Where are the electrons of Lr³²⁺?

The lawrencium ion Lr³²⁺ has 71 electrons and a fixed nucleus, with H = Σᵢ(−½∇ᵢ² − 103/rᵢ) + W (continuum, nonrelativistic, atomic units), where W sums 1/rᵢⱼ over 2485 pairs. Let n count the electrons within R of the nucleus. Bound ⟨n⟩ in an exact ground state, of energy E, for R = 0.019, 0.065, 0.17, 0.47 and 0.85 bohr.

Bounds are rounded outwards (lower ones down, upper ones up). The gap and percentages come from the printed numbers.

The Hartree–Fock determinant [Xe] 4f¹⁴ 5d³ ⁴F gives E ≤ −33112. So for any number t, a lower bound L on H + tn gives, in the ground state, t⟨n⟩ ≥ L − E ≥ L + 33112. Smearing the 71 electrons to Gaussians of width s lowers their repulsion, and their difference from a screening charge (charges q shaped like exp(−r²/a²)) has a positive Coulomb energy. Dropping that square gives Onsager's inequality W ≥ Σᵢu(rᵢ) − D, with u(r) = maxₛ[Σq erf(r/√(a² + s²))/r − 1/(√(2π)s)] and D = ΣΣqq′/√(π(a² + a′²)). That leaves independent electrons, whose lowest levels we add up. At t = 0, (q, a) = (3.2, 0.019), (12.5, 0.065), (31.6, 0.19), (23.4, 0.42) gives D ≤ 10061.95 (the unrounded sum of self-energies near 215, 959, 2097, 520 and cross terms near 666, 598, 201, 2220, 777, 1810). At a few radii, with one term for each Gaussian and the smeared electron's self-energy last, adding the terms as rounded:

r | best s | u(r) | screened charge 103 − ru
0.01 | 0.011 | 154 + 212 + 187 + 63 − 36 = 580 | 97.2
0.02 | 0.013 | 125 + 206 + 187 + 63 − 31 = 550 | 92.0
0.05 | 0.022 | 63.0 + 174.3 + 182.3 + 62.5 − 18.1 = 464.0 | 79.8
0.1 | 0.034 | 32.0 + 118.3 + 169.5 + 61.5 − 11.7 = 369.6 | 66.0
0.2 | 0.058 | 16.0 + 62.4 + 133.6 + 57.9 − 6.9 = 263.0 | 50.4
0.5 | 0.15 | 6.40 + 25.00 + 62.98 + 41.52 − 2.66 = 133.24 | 36.4
1 | 0.37 | 3.20 + 12.50 + 31.58 + 23.13 − 1.08 = 69.33 | 33.7

Lower bounds on the filled levels of −½∇² − 103/r + u are 1s² −4739.48, 2s² −877.68, 2p⁶ −855.55, 3s² −258.76, 3p⁶ −247.29, 3d¹⁰ −225.33, 4s² −95.69, 4p⁶ −90.05, 4d¹⁰ −79.33, 4f¹⁴ −64.38, 5s² −45.84, 5p⁶ −43.27, 5d³ −38.51, so E ≥ −23515.31 − 10061.95 ≥ −33578. That gap, 466 or 1.4% of the upper bound's size, gets divided by t, so t can't be small, while a large t distorts the atom.

The term tn is a barrier of radius R for t > 0, which bounds the count from below, and a well for t < 0, which bounds it from above. The screening is refitted each time. The table has the best t tried from a round series, and, if that gives information, a smaller and a larger one.

R | t | L | count
0.019 | 1000 | −31700 | ≥ 1.4
0.019 | 2000 | −29998 | ≥ 1.5
0.019 | 5000 | −26171 | ≥ 1.3
0.019 | −1000 | −35640 | ≤ 2.6
0.019 | −2000 | −37914 | ≤ 2.5
0.019 | −5000 | −46608 | ≤ 2.7
0.065 | 200 | −31658 | ≥ 7.2
0.065 | 500 | −29102 | ≥ 8.0
0.065 | 1000 | −25940 | ≥ 7.1
0.065 | −200 | −35683 | ≤ 12.9
0.065 | −500 | −39253 | ≤ 12.3
0.065 | −1000 | −46471 | ≤ 13.4
0.17 | 70 | −31656 | ≥ 20.8
0.17 | 150 | −29650 | ≥ 23.0
0.17 | 300 | −26695 | ≥ 21.3
0.17 | −70 | −35678 | ≤ 36.7
0.17 | −150 | −38363 | ≤ 35.1
0.17 | −300 | −44214 | ≤ 37.1
0.47 | 30 | −31808 | ≥ 43.4
0.47 | 70 | −29754 | ≥ 47.9
0.47 | 150 | −26953 | ≥ 41.0
0.47 | −70 | −38059 | ≤ 70.7
0.47 | −150 | −43627 | ≤ 70.1
0.47 | −300 | −54206 | ≤ 70.4
0.85 | 30 | −31561 | ≥ 51.7
0.85 | 70 | −29213 | ≥ 55.7
0.85 | 150 | −25946 | ≥ 47.7
0.85 | −1000 | −104545 | ≤ 71.5 (no information)

For the barrier of height 150 and radius 0.17, (q, a) = (2.9, 0.018), (10.3, 0.06), (31.7, 0.21), (25.9, 0.45) gives D ≤ 8829.48 and, per electron, the lower bounds 1s² −4637.33, 2s² −768.67, 2p⁶ −748.36, 3s² −198.78, 3p⁶ −180.71, 3d¹⁰ −143.32, 4s² −83.77, 4p⁶ −77.86, 4d¹⁰ −67.64, 4f¹⁴ −61.54, 5s² −42.29, 5p⁶ −39.81, 5d³ −35.59, so H + tn ≥ −20820.05 − 8829.48 ≥ −29650. Hence ⟨n⟩ ≥ (−29650 + 33112)/150 ≥ 23.0. Keeping the screening of t = 0 would give only 22.2.

For the well of depth 150 and radius 0.17, (q, a) = (2.4, 0.016), (8.7, 0.052), (36.2, 0.14), (23.2, 0.38) gives D ≤ 11630.97 and, per electron, the lower bounds 1s² −4836.57, 2s² −981.77, 2p⁶ −958.26, 3s² −340.78, 3p⁶ −335.20, 3d¹⁰ −323.67, 4s² −100.47, 4p⁶ −94.37, 4f¹⁴ −93.98, 4d¹⁰ −84.67, 5s² −47.38, 5p⁶ −44.83, 5d³ −40.92, so H + tn ≥ −26731.78 − 11630.97 ≥ −38363. Hence ⟨n⟩ ≤ (−38363 + 33112)/(−150) ≤ 35.1. Keeping the screening of t = 0 would give only 36.1.

Taking the best rows, and that the count lies between 0 and 71:

R | subshells with ⟨r⟩ < R | determinant's count | certified count | enclosed charge 103 − ⟨n⟩
0.019 | 1s | 2.0 | 1.5 to 2.5 | 100.5 to 101.5
0.065 | 1s 2s 2p | 10.0 | 8.0 to 12.3 | 90.7 to 95.0
0.17 | 1s 2s 2p 3s 3p 3d | 28.3 | 23.0 to 35.1 | 67.9 to 80.0
0.47 | 1s 2s 2p 3s 3p 3d 4s 4p 4d 4f | 60.1 | 47.9 to 70.1 | 32.9 to 55.1
0.85 | 1s 2s 2p 3s 3p 3d 4s 4p 4d 4f 5s 5p 5d | 70.0 | 55.7 to 71.0 | 32.0 to 47.3

The intervals span 50%, 43%, 43%, 37% and 22% of the determinant's counts. On average at most 15.3 electrons lie beyond 0.85 bohr.